A ground-state bootstrap for the compass chain in a field

Each cell n ∈ ℤ has two spins ½, with Pauli matrices (Xₙ, Yₙ, Zₙ) and (X′ₙ, Y′ₙ, Z′ₙ), and

H = Σₙ [−XₙX′ₙ + 0.25 Z′ₙZₙ₊₁ − 1.5 (Zₙ + Z′ₙ)].

Without a trial state, bound ⟨Z′ₙZₙ₊₁⟩ and the energy per cell, e, in every translation-invariant ground state.

Bounds are rounded outwards (lower ones down, upper ones up). Widths and percentages come from the printed bounds.

A ground state is stationary and no local operator A can lower its energy, so ⟨[H, A]⟩ = 0 and ⟨A†[H, A]⟩ ≥ 0. For example,

[H, Xₙ] = 2i(−1.5Yₙ + 0.25Z′ₙ₋₁Yₙ),
[H, Zₙ] = 2i(YₙX′ₙ),
[H, X′ₙ] = 2i(−1.5Y′ₙ + 0.25Y′ₙZₙ₊₁),
[H, Z′ₙ] = 2i(XₙY′ₙ).

A semidefinite program over locally translation-invariant density matrices on four spins (ordered 1, 1′, 2, …) gives only ⟨Z′ₙZₙ₊₁⟩ ≥ −1. Each line adds one equation, or the real part of one inequality, rescaled and with its strings translated to the origin. It was picked for its gain and brevity, from up to 12 violated ones tried at that step. Its value at the previous optimum and the program's new bound follow. Any last steps that gained almost nothing are left out.
- A = 2X′₁ + 2iY′₁ + X′₁Z₂: ⟨16Z₁ − 50Z′₁ − 20X₁X′₁ − 15Z′₁Z₂⟩ ≤ −44 (was 15.00), and still ⟨Z′ₙZₙ₊₁⟩ ≥ −1.
- A = 2X₂ + 2iY₂ + Z′₁X₂: ⟨50Z₁ − 16Z′₁ + 20X₁X′₁ + 15Z′₁Z₂⟩ ≥ 44 (was −75.06), and now ⟨Z′ₙZₙ₊₁⟩ ≥ 0.418.
- A = X₁Y′₁: ⟨4Z′₁ − 6X₁X′₁ + 6Y₁Y′₁ + X₁X′₁Z₂ − Z′₁Y₂Y′₂⟩ = 0 (was −4.67), and now ⟨Z′ₙZₙ₊₁⟩ ≥ 0.553.
- A = X′₁ + 2X₁Z′₁ + 2iY₁Z′₁: ⟨48Z₁ + 6Z′₁ + 4X₁X′₁ − 12Y₁Y′₁ − 9Z′₁Z₂ + 2X₁X′₁Z₂ + 2Z′₁Y₂Y′₂⟩ ≥ 48 (was 41.17), and now ⟨Z′ₙZₙ₊₁⟩ ≥ 0.746.

Starting afresh from ⟨Z′ₙZₙ₊₁⟩ ≤ 1:
- A = 2X₂ + 2iY₂ − Z′₁X₂: ⟨58Z₁ + 32Z′₁ + 20X₁X′₁ − 33Z′₁Z₂⟩ ≥ 52 (was −33.00), and still ⟨Z′ₙZₙ₊₁⟩ ≤ 1.
- A = 3Z₁ − iY₁X′₁: ⟨3Z₁ + 3Z′₁ + 20X₁X′₁ − Z′₁Z₂⟩ ≥ 12 (was 4.71), and now ⟨Z′ₙZₙ₊₁⟩ ≤ 0.889.
- A = Y₁X′₁: ⟨4Z₁ − 6X₁X′₁ + 6Y₁Y′₁ − Y₁Y′₁Z₂ + Z′₁X₂X′₂⟩ = 0 (was −0.77), and now ⟨Z′ₙZₙ₊₁⟩ ≤ 0.874.

Starting afresh from e ≤ 3.391:
- A = X₁X′₁ + iY₁X′₁ − Y₁Y′₁: ⟨16Z₁ + 16Z′₁ + 2X₁X′₁ − 12Z₁Z′₁ − 3Z′₁Z₂ − Z₁Z₂ − Z′₁Z′₂ + Z₁Z′₁Z₂ + Z′₁Z₂Z′₂⟩ ≥ 12 (was −49.85), and now e ≤ 0.224.
- A = 2Y₁ + iX′₁ − 2Y′₁: ⟨20Z₁ + 30Z′₁ + 44X₁X′₁ + 12Y₁Y′₁ + 32Z₁Z′₁ − 9Z′₁Z₂ − 2Y₁Y′₁Z₂ − 2Z′₁X₂X′₂⟩ ≥ 24 (was −48.99), and now e ≤ −0.823.
- A = X₁ + iY₁ + iZ₁Y′₁: ⟨12Z₁ + 4Z′₁ − 2X₁X′₁ − 6Y₁Y′₁ − 3Z′₁Z₂ + X₁X′₁Z₂ + Z′₁Y₂Y′₂⟩ ≥ 12 (was −9.61), and now e ≤ −1.386.

The state may be averaged over complex conjugation and over the Pauli strings that commute with H, which settles many equations. With the remaining ones that fit the window (for single strings A within it), and the inequalities of all A on k adjacent spins, the bounds are as follows. Widths are those of e, relative to the estimate |e| ≈ 2.94143 from the trial state below.

spins | k | equations | ⟨Z′ₙZₙ₊₁⟩ | e | width / |e| | time
3 | 1 | 0 | 0.583 to 1 | −2.94152 to −2.749 | 6.5% | 0.1 s
4 | 2 | 2 | 0.8619 to 0.8654 | −2.94152 to −2.94133 | 0.0065% | 0.1 s
5 | 3 | 10 | 0.86424 to 0.86431 | −2.94144 to −2.94138 | 0.0020% | 0.4 s

A matrix-product state of bond dimension 4 has ⟨Z′ₙZₙ₊₁⟩ = 0.8643 and proves e ≤ −2.94143. On five spins:

conditions | ⟨Z′ₙZₙ₊₁⟩
equations only | −0.904 to 0.937
equations, k = 1 | 0.706 to 0.871
equations, k = 2 | 0.86421 to 0.86434
equations, k = 3 | 0.86424 to 0.86431
e ≤ −2.94143 only | 0.8634 to 0.8652
equations, k = 3, e ≤ −2.94143 | 0.86427 to 0.86431

Without a trial state, the best bounds are 0.86424 ≤ ⟨Z′ₙZₙ₊₁⟩ ≤ 0.86431 and −2.94144 ≤ e ≤ −2.94138. They come from the first table's row for five spins. The programs' certificates are not printed.